A one-dimensional cluster A₃B₂ with contact forces

The real line holds three bosons A of mass 1 and two bosons B of mass 2. H = Σpᵢ²/2mᵢ + Σgᵢⱼδ(xᵢ − xⱼ) over ten pairs (ħ = 1), where g(AA) = −1, g(AB) = −3 and g(BB) = −2. Is A₃B₂ stable, and where is the bottom E of its spectrum?

Decimal bounds, including those on the margin of stability, are rounded outwards (lower ones down, upper ones up). Percentages come from the printed bounds.

A pair of reduced mass μ has the cusp exp(−κ|x|), with κ = −μg: κ(AA) = 1 × 1/2 = 1/2, κ(AB) = 3 × 2/3 = 2 and κ(BB) = 2 × 1 = 2. So A₂ is bound at −½ × 1/2 × 1 = −1/4, AB is bound at −½ × 2 × 3 = −3 and B₂ is bound at −½ × 2 × 2 = −2.

Hall–Post: the internal kinetic energy is the sum of the pairs' relative ones with weights (mᵢ + mⱼ)/7, and each weight divides that pair's energy. That gives E ≥ −3 × (1/4)/(2/7) − 6 × 3/(3/7) − 2/(4/7) = −385/8 = −48.1250.

Barta: E is at least the least Hψ/ψ of any positive ψ. The product ψ of the ten cusps cancels every δ, and decays in each gap at the rate a = Σκ of the pairs spanning it. With vᵢ = −∂ᵢ ln ψ/mᵢ, the six orderings up to reflection have
ordering | a | v | Hψ/ψ = −Σ½mv² | probability
AAABB | 5, 9, 12, 8 | −5, −4, −3, 2, 4 | −25/2 − 8 − 9/2 − 4 − 16 = −45 | 60/437
AABAB | 5, 9, 9, 8 | −5, −4, 0, 1, 4 | −25/2 − 8 − 1/2 − 16 = −37 | 80/437
AABBA | 5, 9, 9, 5 | −5, −4, 0, 2, 5 | −25/2 − 8 − 4 − 25/2 = −37 | 128/437
ABAAB | 5, 9, 9, 8 | −5, −2, 0, 1, 4 | −25/2 − 4 − 1/2 − 16 = −33 | 80/437
ABABA | 5, 9, 9, 5 | −5, −2, 0, 2, 5 | −25/2 − 4 − 4 − 25/2 = −33 | 64/437
BAAAB | 8, 9, 9, 8 | −4, −1, 0, 1, 4 | −16 − 1/2 − 1/2 − 16 = −33 | 25/437
The least value, in AAABB, proves E ≥ −45. The probabilities go as 1/Πa, halved for ABABA and BAAAB with no separate mirror image, and averaging gives E ≤ −15973/437 ≤ −36.5514.

The v need not be a gradient. Squaring ∂ᵢ + mᵢvᵢ proves E ≥ −max Σ½mv² whenever the separation speeds of two neighbours, before and after their exchange, add up to at least −2g: 2 for AA, 6 for AB and 4 for BB. The optimum rounds to this, with v reversed and negated in mirror images.
ordering | v | Σ½mv²
AAABB | −4.58, −3.58, −2.58, 1.69, 3.69 | 36.6968
AABAB | −4.85, −3.85, −0.38, 1.35, 4.06 | 36.71175
AABBA | −4.9, −3.9, −0.1, 1.9, 5.19 | 36.69805
ABAAB | −5.1, −2.33, 0.2, 1.2, 4.19 | 36.73
ABABA | −5.21, −2.2, 0, 2.2, 5.21 | 36.8241
BAAAB | −4.23, −1, 0, 1, 4.23 | 36.7858
In AABBA, for instance, AA has 2 × 1 = 2, AB has 3.8 + 2.2 = 6 with ABABA, BB has 2 × 2 = 4 and BA has 3.29 + 2.71 = 6 with AABAB. Hence E ≥ −36.8241.

For an upper bound, let the rate in a gap depend freely on the two groups that it separates: a = 5 for A–A₂B₂, 8.1 for B–A₃B, 8.8 for A₂–AB₂, 9.2 for AB–A₂B and 11.4 for B₂–A₃.
ordering | probability, rounded to sum to 1 | v | Σ½mv² | contacts Σga
AAABB | 0.1480 | −5, −3.8, −2.6, 1.65, 4.05 | 42.23 | −5 − 8.8 − 34.2 − 16.2 = −64.2
AABAB | 0.1834 | −5, −3.8, −0.2, 1.1, 4.05 | 36.77 | −5 − 26.4 − 27.6 − 24.3 = −83.3
AABBA | 0.2970 | −5, −3.8, −0.2, 2.1, 5 | 36.67 | −5 − 26.4 − 18.4 − 15 = −64.8
ABAAB | 0.1754 | −5, −2.1, 0, 1.1, 4.05 | 33.92 | −15 − 27.6 − 9.2 − 24.3 = −76.1
ABABA | 0.1421 | −5, −2.1, 0, 2.1, 5 | 33.82 | −15 − 27.6 − 27.6 − 15 = −85.2
BAAAB | 0.0541 | −4.05, −1.1, 0, 1.1, 4.05 | 34.02 | −24.3 − 9.2 − 9.2 − 24.3 = −67
The unrounded entries give E ≤ −36.6242, and sums of 3, 8 and 24 such functions, with identical particles told apart and then symmetrized, give −36.6422, −36.6675 and −36.6729 (2.9 s).

Against E ≤ −36.6729, relative gaps are 31% for Hall–Post, 23% for Barta and 0.15% for the unrounded v, whose bound is −36.7272 (10 ms). Uncertified, the optimum's multipliers (and the trial state) give probability 0.294 (0.292) to AABBA, 0.188 (0.188) to AABAB and 0.168 (0.173) to ABAAB, the trial state's three likeliest orderings, while ⟨δ⟩ is 2.34 (2.36) for AA, 3.26 (3.25) for AB and 3.86 (3.90) for BB.

The same bound on the fragments gives thresholds of at least −22.2954 for A + A₂B₂, at least −13.4274 for B + A₃B, at least −11.0121 for A₂ + AB₂, at least −10.3960 for AB + A₂B and −3 for B₂ + A₃. So A₃B₂ is stable, by at least 14.3775, or about 39% of |E|.